Order of two Bloch levels at X in an orthorhombic lattice with space group Pmmn

A particle in the infinite continuum has H = −∇² + V, with

V = −0.6 C₁ − 1.5 C₂ + 0.8 C₃
C₁ = cos z
C₂ = sin x sin y
C₃ = sin x sin z

The coordinates are the phases bᵢ·r of the cell's reciprocal basis, so ∇² = ∂x² + 1.5∂y² + 2∂z², with energies in units of ħ²b₁²/2m. Reciprocal vectors G = (h, j, l) have integer entries, and |G|² = h² + 1.5j² + 2l².

At Bloch vector k = (1/2, 0, 0), sector A is odd under (x, y, z) → (−x + π, y, z) and (x, −y + π, z). Sector B is even under (−x, y + π, −z) and (x, −y + π, z). Bound their lowest levels, E_A and E_B, and Δ = E_B − E_A.

Bounds are rounded outwards (lower ones down, upper ones up). Percentages, and bounds on Δ for this V, come from the printed numbers.

Term by term V ≥ −(0.6×1 + 1.5×1 + 0.8×1) = −2.9, and subdividing the cell proves V ≥ v = −2.51.

Sector A has symmetrized waves of kinetic energy 1.75, 3.75, 3.75, …, of which 13 are needed.

function | kinetic energy t | mean square
f₁ = cos(x/2) cos y − sin(x/2) cos y | 1.75 | 1/2
f₂ = cos(3x/2) cos y + sin(3x/2) cos y | 3.75 | 1/2
f₃ = cos(x/2 + z) cos y − sin(x/2 − z) cos y | 3.75 | 1/2
f₄ = sin(x/2 + z) cos y − cos(x/2 − z) cos y | 3.75 | 1/2
f₅ = cos(3x/2 + z) cos y + sin(3x/2 − z) cos y | 5.75 | 1/2
f₆ = sin(3x/2 + z) cos y + cos(3x/2 − z) cos y | 5.75 | 1/2
f₇ = cos(x/2) sin 2y − sin(x/2) sin 2y | 6.25 | 1/2
f₈ = cos(3x/2) sin 2y + sin(3x/2) sin 2y | 8.25 | 1/2
f₉ = cos(x/2 + z) sin 2y − sin(x/2 − z) sin 2y | 8.25 | 1/2
f₁₀ = cos(x/2 + 2z) cos y − sin(x/2 − 2z) cos y | 9.75 | 1/2
f₁₁ = sin(x/2 + 2z) cos y − cos(x/2 − 2z) cos y | 9.75 | 1/2
f₁₂ = sin(3x/2 + z) sin 2y + cos(3x/2 − z) sin 2y | 10.25 | 1/2
f₁₃ = cos(3x/2 + 2z) cos y + sin(3x/2 − 2z) cos y | 11.75 | 1/2

C₁f₁ = (1/2) f₃ − (1/2) f₄
C₂f₁ = −(1/4) f₇ + (1/4) f₈
C₃f₁ = −(1/4) f₃ − (1/4) f₄ − (1/4) f₅ + (1/4) f₆
Vf₁ = −0.5 f₃ + 0.1 f₄ − 0.2 f₅ + 0.2 f₆ + 0.375 f₇ − 0.375 f₈
C₁f₃ = (1/2) f₁ + (1/2) f₁₀
C₂f₃ = −(1/4) f₉ + (1/4) f₁₂
C₃f₃ = −(1/4) f₁ + (1/4) f₂ − (1/4) f₁₁ − (1/4) f₁₃
Vf₃ = −0.5 f₁ + 0.2 f₂ + 0.375 f₉ − 0.3 f₁₀ − 0.2 f₁₁ − 0.375 f₁₂ − 0.2 f₁₃

So f₁ has energy θ = 1.75, and squared couplings (after normalization) w₃ = 0.5² = 0.25, w₄ = 0.1² = 0.01, w₅ = 0.2² = 0.04, w₆ = 0.2² = 0.04, w₇ = 0.375² = 0.140625 and w₈ = 0.375² = 0.140625. Orthogonal to f₁ and f₃, H ≥ t + v ≥ 3.75 − 2.51 = 1.24. So E = 1.2 is a lower bound if the Schur complement of H − E on f₁ and f₃ is nonnegative. Each other function lowers that by at most the product of its couplings over t + v − E, which leaves 1/2 × [[a, b], [b, c]], with
a = 0.55 − 0.01/0.04 − 0.08/2.04 − 0.140625/2.54 − 0.140625/4.54 ≥ 0.1744
c = 2.55 − 0.04/0.04 − 0.140625/4.54 − 0.13/6.04 − 0.140625/6.54 − 0.04/8.04 ≥ 1.471
b = −0.5
As a > 0 and ac ≥ b², E_A ≥ 1.2. From above, f₁ + u f₃ has energy (1.75 − u + 3.75 u²)/(1 + u²), and u = 0.24 gives E_A ≤ 1.632.

Sector B starts at t = 0.25, 1.75, 2.25, …, of which 14 are needed.

function | t | mean square
g₁ = cos(x/2) | 0.25 | 1/2
g₂ = sin(x/2) sin y | 1.75 | 1/4
g₃ = cos(3x/2) | 2.25 | 1/2
g₄ = cos(x/2 + z) | 2.25 | 1/2
g₅ = cos(x/2 − z) | 2.25 | 1/2
g₆ = sin(3x/2) sin y | 3.75 | 1/4
g₇ = sin(x/2 + z) sin y | 3.75 | 1/4
g₈ = sin(x/2 − z) sin y | 3.75 | 1/4
g₉ = cos(3x/2 + z) | 4.25 | 1/2
g₁₀ = cos(3x/2 − z) | 4.25 | 1/2
g₁₁ = sin(3x/2 + z) sin y | 5.75 | 1/4
g₁₂ = sin(3x/2 − z) sin y | 5.75 | 1/4
g₁₃ = cos(x/2) cos 2y | 6.25 | 1/4
g₁₄ = cos(3x/2) cos 2y | 8.25 | 1/4

C₁g₁ = (1/2) g₄ + (1/2) g₅
C₂g₁ = (1/2) g₂ + (1/2) g₆
C₃g₁ = −(1/4) g₄ + (1/4) g₅ − (1/4) g₉ + (1/4) g₁₀
Vg₁ = −0.75 g₂ − 0.5 g₄ − 0.1 g₅ − 0.75 g₆ − 0.2 g₉ + 0.2 g₁₀
C₁g₂ = (1/2) g₇ + (1/2) g₈
C₂g₂ = (1/4) g₁ − (1/4) g₃ − (1/4) g₁₃ + (1/4) g₁₄
C₃g₂ = (1/4) g₇ − (1/4) g₈ − (1/4) g₁₁ + (1/4) g₁₂
Vg₂ = −0.375 g₁ + 0.375 g₃ − 0.1 g₇ − 0.5 g₈ − 0.2 g₁₁ + 0.2 g₁₂ + 0.375 g₁₃ − 0.375 g₁₄

Here θ = 0.25, and w₂ = 0.75²/2 = 0.28125, w₄ = 0.5² = 0.25, w₅ = 0.1² = 0.01, w₆ = 0.75²/2 = 0.28125, w₉ = 0.2² = 0.04 and w₁₀ = 0.2² = 0.04. Keeping g₁ and g₂, with E = −0.7 below 2.25 − 2.51:
a = 0.95 − 0.26/0.44 − 0.28125/1.94 − 0.08/2.44 ≥ 0.181
c = 1.225 − 0.140625/0.44 − 0.13/1.94 − 0.04/3.94 − 0.0703125/4.44 − 0.0703125/6.44 ≥ 0.801
b = −0.375
As a > 0 and ac ≥ b², E_B ≥ −0.7. From above, g₁ + u g₂ has energy (0.25 − 0.75 u + 0.875 u²)/(1 + 0.5 u²), and u = 0.45 gives E_B ≤ 0.09.

So far −2.332 ≤ Δ ≤ −1.11, which already puts B lower. Now let P project on a sector's n functions of least kinetic energy, listed above or not. Ritz's upper bound ignores the rest. Schur's lower bound keeps the couplings to them, but lowers V to −2.51 among them. Aronszajn's lowers W = V + 2.51 ≥ 0 to WP(PWP)⁻¹PW, and also bounds the second level, which Temple's inequality needs.

sector | n | Ritz (upper) | Schur | Aronszajn | Temple | (upper − best lower)/splitting | time
A | 1 | 1.75 | 0.89 | 0.97 | no bound | 46% | 4 ms
A | 4 | 1.63 | 1.48 | 1.49 | 1.35 | 8.2% | 3 ms
A | 11 | 1.5554 | 1.5506 | 1.5508 | 1.5380 | 0.27% | 4 ms
A | 26 | 1.55205 | 1.55186 | 1.55186 | 1.55081 | 0.011% | 5 ms
A | 58 | 1.55189117 | 1.55189027 | 1.55189028 | 1.55188043 | 5.2×10⁻⁵% | 9 ms
B | 1 | 0.25 | −1.09 | −0.93 | no bound | 69% | 4 ms
B | 5 | −0.03 | −0.30 | −0.27 | −0.51 | 14% | 4 ms
B | 12 | −0.149 | −0.166 | −0.165 | −0.201 | 0.93% | 4 ms
B | 30 | −0.16021 | −0.16067 | −0.16066 | −0.16333 | 0.026% | 6 ms
B | 70 | −0.16059032 | −0.16059120 | −0.16059119 | −0.16060232 | 5.1×10⁻⁵% | 12 ms

Hence −1.71248236 ≤ Δ ≤ −1.71248060, and B is lower. Among all the levels at this k (uncertified), E_A is shared by bands 5 and 6 and E_B is shared by bands 1 and 2.

First-order perturbation theory gives Δ = −1.5. Second order gives 1.75 − 0.26/2 − 0.08/4 − 0.140625/4.5 − 0.140625/6.5 ≈ 1.54712 for A, which is provably too low, by about 0.28% of |Δ|. For B it gives 0.25 − 0.28125/1.5 − 0.26/2 − 0.28125/3.5 − 0.08/4 ≈ −0.16786, which is provably too low, by about 0.42% of |Δ|.

By Hellmann–Feynman, ⟨C⟩ is a level's slope in that term's amplitude. Every term has mean 0 in f₁ and g₁. The means in the converged states are uncertified, and the last column is proved.

term | mean in state A | in state B | Δ without the term
C₁ | 0.27 | 0.27 | [−1.72, −1.71]
C₂ | 0.07 | 0.34 | [−1.51, −1.49]
C₃ | −0.14 | −0.17 | [−1.71, −1.70]